Hydrogen in a spherical cavity with a screening cloud: Temple and Lehmann bounds

In atomic units, H = −½∇² − 1/r + 0.75 − 0.0625r² acts in the 3D continuum region r < 2, with ψ = 0 at r = 2. The terms after the first two are the potential of a uniform cloud of charge −1 that fills the ball. Enclose E, the lowest level with ℓ = 1. Levels are counted within that sector.

Bounds, including intermediate ones, are rounded outwards (lower ones down, upper ones up). Gaps and percentages come from the printed numbers.

If E < ρ ≤ E₂, the second level, then (H − E)(H − ρ) ≥ 0. That gives Temple's E ≥ ⟨H⟩ − variance/(ρ − ⟨H⟩) whenever ⟨H⟩ < ρ. The terms 0.75 − 0.0625r² are at least 0.5. Removing the wall at r = 2 lowers every level, to the Coulomb level n = 1 + 2 = 3, so E₂ ≥ −1²/(2·3²) + 0.5 ≥ 0.4444. A share 0.13 of the kinetic energy holds −1/r above its level n = 2, −0.125/0.13. The other 0.87 sees the empty cavity, whose second level exceeds 7.459, so E₂ ≥ 0.87·7.459 − 0.125/0.13 + 0.5 ≥ 6.027. The tangent 1/r ≤ (11/32)/r² + 8/11 turns the empty cavity's Bessel order 3/2 into 5/4. That function's second positive zero exceeds 7.372, so E₂ ≥ 7.372²/8 − 8/11 + 0.5 ≥ 6.566. Rounding down, take ρ = 6.5.

Put r = 2x and write the radial function as r f(x). On 0 < x < 1,
  Hf = [−x f″ − 4f′ − (4 − 6x + 2x³)f]/(8x).
The measure is x⁴ dx, and f needs f(1) = 0. The first three basis functions are
  f₁ = 1 − x,  Hf₁ = 5/4 − (3/4)x − (1/4)x² + (1/4)x³
  f₂ = x − x²,  Hf₂ = −(1/2)/x + 3/4 + (5/4)x − (3/4)x² − (1/4)x³ + (1/4)x⁴
  f₃ = x² − x³,  Hf₃ = −5/4 + (7/4)x + (5/4)x² − (3/4)x³ − (1/4)x⁴ + (1/4)x⁵
i, j | ⟨fᵢ, fⱼ⟩ | ⟨fᵢ, Hfⱼ⟩ | ⟨Hfᵢ, Hfⱼ⟩
1, 1 | 1/105 | 23/1008 | 1033/13860
1, 2 | 1/168 | 79/5040 | 559/7920
2, 2 | 1/252 | 349/27720 | 118561/1441440
1, 3 | 1/252 | 79/6930 | 65551/960960
2, 3 | 1/360 | 281/27720 | 62737/720720
3, 3 | 1/495 | 1579/180180 | 28235/288288

Alone, f₁ has ⟨H⟩ = 115/48 ≈ 2.3958 and variance 2.086. Subtracting 2.086/4.104 ≈ 0.5083 gives E ≥ 1.887.
The 2×2 secular equation 660ε² − 6664ε + 11619 = 0 has roots 2.2409 and 7.8561 (rounded up), so E ≤ 2.2409. Lehmann's vector, which maximizes the Temple bound, is near
  f = 3f₁ − 2f₂ = 3 − 5x + 2x²,
  Hf = 1/x + 9/4 − (19/4)x + (3/4)x² + (5/4)x³ − ½x⁴,
with ⟨H⟩ = 3749/1672 ≈ 2.24222 and variance 0.03951. Subtracting 0.03951/4.258 ≈ 0.00928 gives E ≥ 2.23294.
The 3×3 secular equation 12584ε³ − 335995ε² + 2235046ε − 3460246 = 0 has roots 2.2381, 7.0604 and 17.402 (rounded up), so E ≤ 2.2381. Lehmann's vector is near
  f = 11f₁ − f₂ − 5f₃ = 11 − 12x − 4x² + 5x³,
  Hf = (1/2)/x + 77/4 − (73/4)x − (33/4)x² + (27/4)x³ + x⁴ − (5/4)x⁵,
with ⟨H⟩ ≈ 2.24103 and variance 0.01872. Subtracting 0.01872/4.259 ≈ 0.00440 gives E ≥ 2.23663.

More polynomials close the gap, which is given relative to Δ = E₂ − E ≈ 4.69:
functions | Ritz upper | Temple with Ritz's vector | Lehmann lower | gap/Δ | seconds
1 | 2.40 | 1.88 | 1.88 | 0.11 | 0.002
2 | 2.2409 | 2.2298 | 2.2330 | 0.0017 | 0.003
3 | 2.2381 | 2.2343 | 2.2367 | 3.0e-4 | 0.003
4 | 2.2377322 | 2.2377136 | 2.2377232 | 1.9e-6 | 0.005
6 | 2.2377309289 | 2.2377309191 | 2.2377309244 | 9.6e-10 | 0.007

The lower bound that each floor gives, with three functions (the last is min Hψ/ψ for a polynomial with one node):
floor | ρ | Lehmann
free atom | 0.4444 | no bound
shared kinetic energy | 6.027 | 2.23630
inverse-square tangent | 6.566 | 2.23678
local energy | 6.93 | 2.23723
At ρ = 6.5, raising the lower bound from 2.2367 to 2.2377309244 closes 74% of the 3-function gap.

Local-energy bounds on the same level with ∂ψ/∂r = −σψ at r = 2:
σ | lower | upper
0 | 0.4626 | 0.4627
0.5 | 0.8384 | 0.8385
5 | 1.8473 | 1.8474
∞ (ψ = 0) | 2.2377 | 2.2378